Sums of squares for a spin-½ chain with XYY, YYX, YIY and Z terms

Each site n ∈ ℤ has a spin ½, with Pauli matrices Xₙ, Yₙ, Zₙ, and

H = Σₙ [−XₙYₙ₊₁Yₙ₊₂ − YₙYₙ₊₁Xₙ₊₂ + 1.5 YₙYₙ₊₂ − 2 Zₙ].

Bound the ground-state energy per site, e, by writing H as a constant plus squares.

Bounds are rounded outwards (lower ones down, upper ones up), but values after ≈ are rounded to the nearest. Gaps come from the printed numbers.

Term by term, e ≥ −5.5. Anticommuting terms do better, with a term shared among its translates where that helps: (−0.5X₁Y₂Y₃ + 1.5Y₁Y₃ − 0.5X₃Y₄Y₅ − 2Z₃)² = 6.75 and (−(1/3)Y₁Y₂X₃ − (1/3)Y₂Y₃X₄ − (1/3)Y₃Y₄X₅)² = 1/3, so e ≥ −√6.75 − √(1/3) ≥ −3.176.

A square A†A has a nonnegative mean, and a Pauli string's lies in [−1, 1]. Write ≃ for equality once summed over translates.
A = 7 − 5Z₃ + 3Y₃Y₅ − 2Y₁Y₂X₃ − 2Y₃Y₄X₅ has A†A = 91 − 70Z₃ + 42Y₃Y₅ − 28Y₁Y₂X₃ − 28Y₃Y₄X₅ ≃ 91 − 70Z₁ + 42Y₁Y₃ − 56Y₁Y₂X₃.
B = 6 − 4Z₃ + 3Y₁Y₃ − 2X₁Y₂Y₃ − 2X₂Y₃Y₄ − 2X₃Y₄Y₅ has B†B = 73 − 48Z₃ + 36Y₁Y₃ − 24X₁Y₂Y₃ − 24X₂Y₃Y₄ − 24X₃Y₄Y₅ − 12Y₁X₂Y₄ ≃ 73 − 48Z₁ + 36Y₁Y₃ − 72X₁Y₂Y₃ − 12Y₁X₂Y₄.
C = 4 + 2iY₂ − 3Z₃ − 3iY₂Z₃ + 2Y₃Y₅ − 3Y₁Y₂X₃ has C†C = 51 − 36Z₃ + 18Y₁Y₃ + 16Y₃Y₅ − 24Y₁Y₂X₃ + 12Y₂X₃Y₅ ≃ 51 − 36Z₁ + 34Y₁Y₃ − 24Y₁Y₂X₃ + 12Y₁X₂Y₄.
The summand of H is then ≃ (1/84) A†A + (1/72) B†B + (1/72) C†C − 101/36 + (1/36) Y₁Y₃, so e ≥ −101/36 − 1/36 = −17/6 ≈ −2.8333.

Matrix-product states of bond dimension χ give e ≤ −2.273 (χ = 2), −2.561 (χ = 4) and −2.562 (χ = 8 to 32). From its unrounded means, the best has ⟨A†A⟩ = 8.53, ⟨B†B⟩ = 6.7 and ⟨C†C⟩ = 4.2. With their weights these contribute 0.102 + 0.093 + 0.058 = 0.253 to its excess of about 0.271 over −17/6, and the leftover strings the rest. The best product state found has −2.167, which puts the correlation energy at about 0.395. Gaps to −2.562 below are fractions of that.

A semidefinite program finds the best squares built from all strings, of limited length, in a window of sites, with leftover terms of H bounded by their size:

most factors | most sites spanned | window | strings | e ≥ | gap | time
1 | 1 | 4 | 13 | −4.50001 | 491% | 0.02 s
1 | 1 | 12 | 37 | −4.331 | 448% | 0.03 s
2 | 2 | 4 | 40 | −2.834 | 69% | 0.03 s
2 | 2 | 10 | 112 | −2.708 | 37% | 0.4 s
2 | 3 | 6 | 100 | −2.633 | 18% | 0.2 s
3 | 3 | 4 | 112 | −2.774 | 54% | 0.2 s
3 | 3 | 6 | 208 | −2.597 | 8.9% | 2 s
2 | 3 | 10 | 184 | −2.608 | 12% | 2 s

So −2.597 ≤ e ≤ −2.562. The lower bound comes from the row (3, 3, 6), by a separate certificate that is not printed. The row (2, 3, 6) falls from −2.633 to −2.676 when the squares may not use YₙYₙ₊₁ anywhere, −2.665 without Xₙ, −2.657 without Yₙ, −2.645 without YₙYₙ₊₂, −2.641 without XₙYₙ₊₁, −2.641 without YₙXₙ₊₁, −2.641 without ZₙYₙ₊₂ and −2.639 without the identity. Other strings, which it uses no more than these, were not tested.

uncertified mean | best row's optimum | trial state
XₙYₙ₊₁Yₙ₊₂ | 0.256 | 0.249
YₙYₙ₊₁Xₙ₊₂ | 0.256 | 0.249
YₙYₙ₊₂ | −0.394 | −0.356
Zₙ | 0.747 | 0.766
YₙXₙ₊₁Yₙ₊₃ | −0.088 | −0.099